Lower bounds from spin-reflection positivity for a 10-site piece of the square lattice in the Hubbard model

The sites, with one orbital each, lie on a square grid:

 1   2   3   4   5   6
 7   8   9      10

The 11 nearest-neighbour bonds are 1–2–3–4–5–6, 7–8–9, 1–7, 2–8, 3–9 and 5–10. The Hamiltonian is H = −Σ tᵢⱼhᵢⱼ + U Σ nᵢ↑nᵢ↓, where hᵢⱼ = Σσ (c†ᵢσ cⱼσ + h.c.) hops along a bond. The hopping tᵢⱼ is 0.5 on 1–7, and 1 on the other bonds, with U = 2.

E(M) is the lowest energy of this finite lattice model with 10 electrons and Sᶻ = M, that is, with total spin at least M. We certify these energies and the spin gap.

Bounds are rounded outwards (lower ones down, upper ones up), unless marked ≈. Differences and percentages come from the printed numbers, and errors marked < are rounded up.

Sites 2, 4, 6, 7, 9 and 10 form one sublattice, against four in the other, and we start from half the difference, M = 1. Exchange particles and holes for the down spins, with a sign on one sublattice. A state becomes a 210×210 matrix W, indexed by the occupations a of six up electrons and b of six down holes. H acts as L(W) = TW + WT + D∘W, where T is the spinless hopping, ∘ multiplies entries, and D(a, b) = 12 − 2a·b. The cross term is minus a Gram matrix.

Replacing a Hermitian W by |W| can't raise that term and changes no other, so some lowest state has W₀ ⪰ 0 (Lieb). If W ≻ 0 and L(W) ⪰ eW, then E(1) tr(W₀W) = tr(W₀L(W)) ≥ e tr(W₀W). This matrix form of Barta's bound needs only 210×210 factorizations for 44,100 amplitudes. The one-electron levels are ±2.420, ±1.772, ±0.941, ±0.607 and 0 (twice). W = 1 has L(W) = 2T, so the lowest six give e ≈ 2×(−5.740) = −11.480. The best determinant found gives −7.18385 and a converged Lanczos vector −7.70678. Errors below are measured from the latter, as shares of the correlation energy between the two, 0.52293.

The matrix exp(−βT) is a projected spin-density-wave state, and multiplying its entries by exp(−gD), a Gutzwiller factor, keeps it positive. With tr W² = 1 and δ = 10⁻⁷ added to the diagonal, the largest e and the Rayleigh quotient bracket E(1) (a dash is below −100):

β | g = 0 | g = 0.05 | g = 0.1 | g = 0.2 | g = 0.3
0.3 | [−9.2, −4.9] | [−9.4, −4.6] | [−9.5, −4.3] | [−9.8, −3.7] | [−10.0, −3.1]
0.5 | [−8.51, −6.3] | [−8.62, −6.1] | [−8.8, −5.8] | [−9.1, −5.2] | [−9.4, −4.6]
0.7 | [−22, −6.88] | [−8.9, −6.81] | [−8.35, −6.6] | [−8.64, −6.2] | [−9.0, −5.6]
1.5 | [–, −7.13] | [−37, −7.32] | [−14.7, −7.42] | [−8.13, −7.40] | [−8.32, −7.08]
3 | [–, −7.01] | [−56, −7.27] | [−25, −7.46] | [−15.5, −7.59] | [−13.0, −7.41]
10 | [–, −6.93] | [–, −7.21] | [−95, −7.41] | [−77, −7.57] | [−80, −7.42]

The best lower bound here, at β = 1.5 and g = 0.2, errs by 81%, and the best upper bound, at β = 3 and g = 0.2, by 22%. The latter state's own lower bound is worse than that of W = 1. Lanczos vectors grown from W = 1 needn't be positive, so δ is tuned for their lower bounds.

steps | least eigenvalue of W | δ | E(1) ≥ | error | E(1) ≤ | error
4 | −0.03 | 0.1 | −9.01 | 249% | −6.504 | 230%
8 | −0.02 | 0.1 | −8.36 | 125% | −7.495 | 40%
12 | −0.009 | 0.1 | −9.45 | 333% | −7.687 | 3.8%
16 | −5×10⁻⁴ | 0.01 | −8.93 | 234% | −7.70587 | 0.17%
24 | −3×10⁻⁵ | 3×10⁻⁴ | −8.13 | 81% | −7.70678 | <0.002%
32 | −2×10⁻⁷ | 3×10⁻⁵ | −7.746 | 7.5% | −7.70678 | <0.002%

After 80 Lanczos steps, W's eigenvalues begin 0.915, 0.230, 0.174, 0.134 and 0.120. With δ = 10⁻⁹ it proves −7.70680 ≤ E(1) ≤ −7.70678, in 0.3 s. Other sectors go the same way.

M | size of W | free electrons | E(M) ≥ | E(M) ≤ | E(M) − E(M − 1)
0 | 252 | −11.480 | −7.7068 | −7.7067 | –
1 | 210 | −11.480 | −7.7068 | −7.7067 | [−0.0001, 0.0001]
2 | 120 | −10.266 | −6.9495 | −6.9494 | [0.7572, 0.7574]
3 | 45 | −8.384 | −5.7493 | −5.7492 | [1.2001, 1.2003]
4 | 10 | −4.840 | −3.3419 | −3.3418 | [2.4073, 2.4075]
5 | 1 | 0.000 | 0.0000 | 0.0000 | [3.3418, 3.3419]

So E(1) belongs to a triplet, no state lies more than 0.0001 below it, and the lowest state of higher spin is 0.7572 to 0.7574 above it, against 1.214 for free electrons.